Bounds on CH₂⁶⁺ (line, R = 0.6 bohr) carried over from other molecules

Two electrons move in the continuum around fixed nuclei: H(1), C and H(2) lie on a line in that order, with spacing R, where R = 0.6. In atomic units Ĥ = h₁ + h₂ + 1/r₁₂, with h = −∇²/2 − 1/r_H(1) − 6/r_C − 1/r_H(2). Energies omit the nuclear repulsion, 2·6/0.6 + 1/1.2 ≈ 20.833. The point group is D∞h, of whose rotations about the z axis only multiples of 45° are used to sort the states. How well do certified results for other charges and sizes bound the energy E of its lowest singlet and triplet, with no new integral?

Bounds are rounded outwards (lower ones down, upper ones up), with L/κ and its weighted sum rounded down and the cost of missing charge up. Percentages come from the printed numbers.

Let another molecule have the certified lower bound L, and fit on some of these centres when enlarged κ times. Scaling gives κT − ΣZ/r + 1/r₁₂ ≥ L/κ with its charges Z, where T is the kinetic energy. Averaging over equivalent placings shares those charges out. From a library of solved molecules of comparable charge and size, a linear program picks some, with weights w that use no more repulsion than Ĥ has (Σw ≤ 1), and leave a share t = 1 − Σwκ ≥ 0 of T. If charges totalling z are missing once w is rounded down, they and tT are bounded like a hydrogenic atom, which costs z²/t for singlets and 5z²/(8t) for triplets. Then E is at least Σ wL/κ less that cost. Each row names a molecule, its charges and the centres that it is put on, and κ is the first two centres' distance here over that in the molecule (rounded up if irrational).

singlets of diatomics | L | κ | Z at H(1) | Z at C | L/κ | w
BH⁴⁺ (5, 1) on C, H(1) | −24.552 | 0.6/0.8 = 0.75 | 0.5 | 5 | −32.736 | 1/3
CLi⁷⁺ (6, 3) on C, H(1) | −42.798 | 0.6/0.6 = 1 | 1.5 | 6 | −42.798 | 0.5
OH⁷⁺ (8, 1) on C, H(1) | −64.160 | 0.6/0.4 = 1.5 | 0.5 | 8 | −42.774 | 1/6
weighted sum |  | 1 | 1 | 6 | −39.4400 | 1

No charge is missing, so E ≥ −39.4400.

singlets of up to three centres | L | κ | Z at H(1) | Z at C | L/κ | w
LiH₂³⁺ (1, 3, 1) on H(1), C, H(2) | −10.489 | 0.6/1.25 = 0.48 | 1 | 3 | −21.853 | 0.516
BeHe₂⁶⁺ (2, 4, 2) on H(1), C, H(2) | −21.724 | 0.6/1 = 0.6 | 2 | 4 | −36.207 | 0.161
FH⁸⁺ (9, 1) on C, H(1) | −80.543 | 0.6/0.4 = 1.5 | 0.5 | 9 | −53.696 | 0.322
weighted sum |  | 0.82728 | 0.999 | 5.09 | −34.3956 | 0.999

With z = 2·0.001 + 0.91 and t = 0.17272, E ≥ −34.3956 − 4.8156 = −39.2112. From above, the library's best singlet trial function for this shape, that of LiH₂³⁺ (1, 3, 1) on H(1), C, H(2), with κ = 0.48, has T ≤ 7.326, 1/r₁₂ ≤ 1.572 and Σ1/r ≥ 1.624 at H(1)/H(2) and 5.379 at C, so E ≤ 7.326/0.48² + (1.572 − 2·1.624 − 6·5.379)/0.48 ≤ −38.932.

triplets of diatomics | L | κ | Z at H(1) | Z at C | L/κ | w
BH⁴⁺ (5, 1) on C, H(1) | −17.442 | 0.6/0.8 = 0.75 | 0.5 | 5 | −23.256 | 0.4
CLi⁷⁺ (6, 3) on C, H(1) | −33.921 | 0.6/0.6 = 1 | 1.5 | 6 | −33.921 | 0.4
OHe⁸⁺ (8, 2) on C, H(1) | −48.950 | 0.6/0.4 = 1.5 | 1 | 8 | −32.634 | 0.2
weighted sum |  | 1 | 1 | 6 | −29.3976 | 1

No charge is missing, so E ≥ −29.3976.

triplets of up to three centres | L | κ | Z at H(1) | Z at C | L/κ | w
LiH₂³⁺ (1, 3, 1) on H(1), C, H(2) | −8.253 | 0.6/1.25 = 0.48 | 1 | 3 | −17.194 | 0.834
BeH₂⁴⁺ (1, 4, 1) on H(1), C, H(2) | −13.932 | 0.6/0.8 = 0.75 | 1 | 4 | −18.576 | 0.165
weighted sum |  | 0.52407 | 0.999 | 3.162 | −17.4049 | 0.999

With z = 2·0.001 + 2.838 and t = 0.47593, E ≥ −17.4049 − 10.5919 = −27.9968. From above, the library's best triplet trial function for this shape, that of BeH₂⁴⁺ (1, 4, 1) on H(1), C, H(2), with κ = 0.75, has T ≤ 10.720, 1/r₁₂ ≤ 1.018 and Σ1/r ≥ 2.597 at H(1)/H(2) and 5.118 at C, so E ≤ 10.720/0.75² + (1.018 − 2·2.597 − 6·5.118)/0.75 ≤ −27.454.

Solving this system directly shows the losses. In brackets is each bound's distance from the direct upper bound, relative to the ionization energy (the ion's ground energy, from a separate trial function, less this level's upper bound: −21.331 + 39.061 = 17.730 for ¹Σg⁺, −21.331 + 27.734 = 6.403 for ³Σu⁺):

spin | direct enclosure | direct, without electron repulsion | carried lower bounds | carried upper bound
singlet | [−39.0611998, −39.0611859] | −42.664 (20%) | −39.4400 (2.1%), −39.2112 (0.85%) | −38.932 (0.73%)
triplet | [−27.734501, −27.734276] | −29.227 (23%) | −29.3976 (26%), −27.9968 (4.1%) | −27.454 (4.4%)

The carried bounds alone put the triplet at least 10.9352 above the singlet.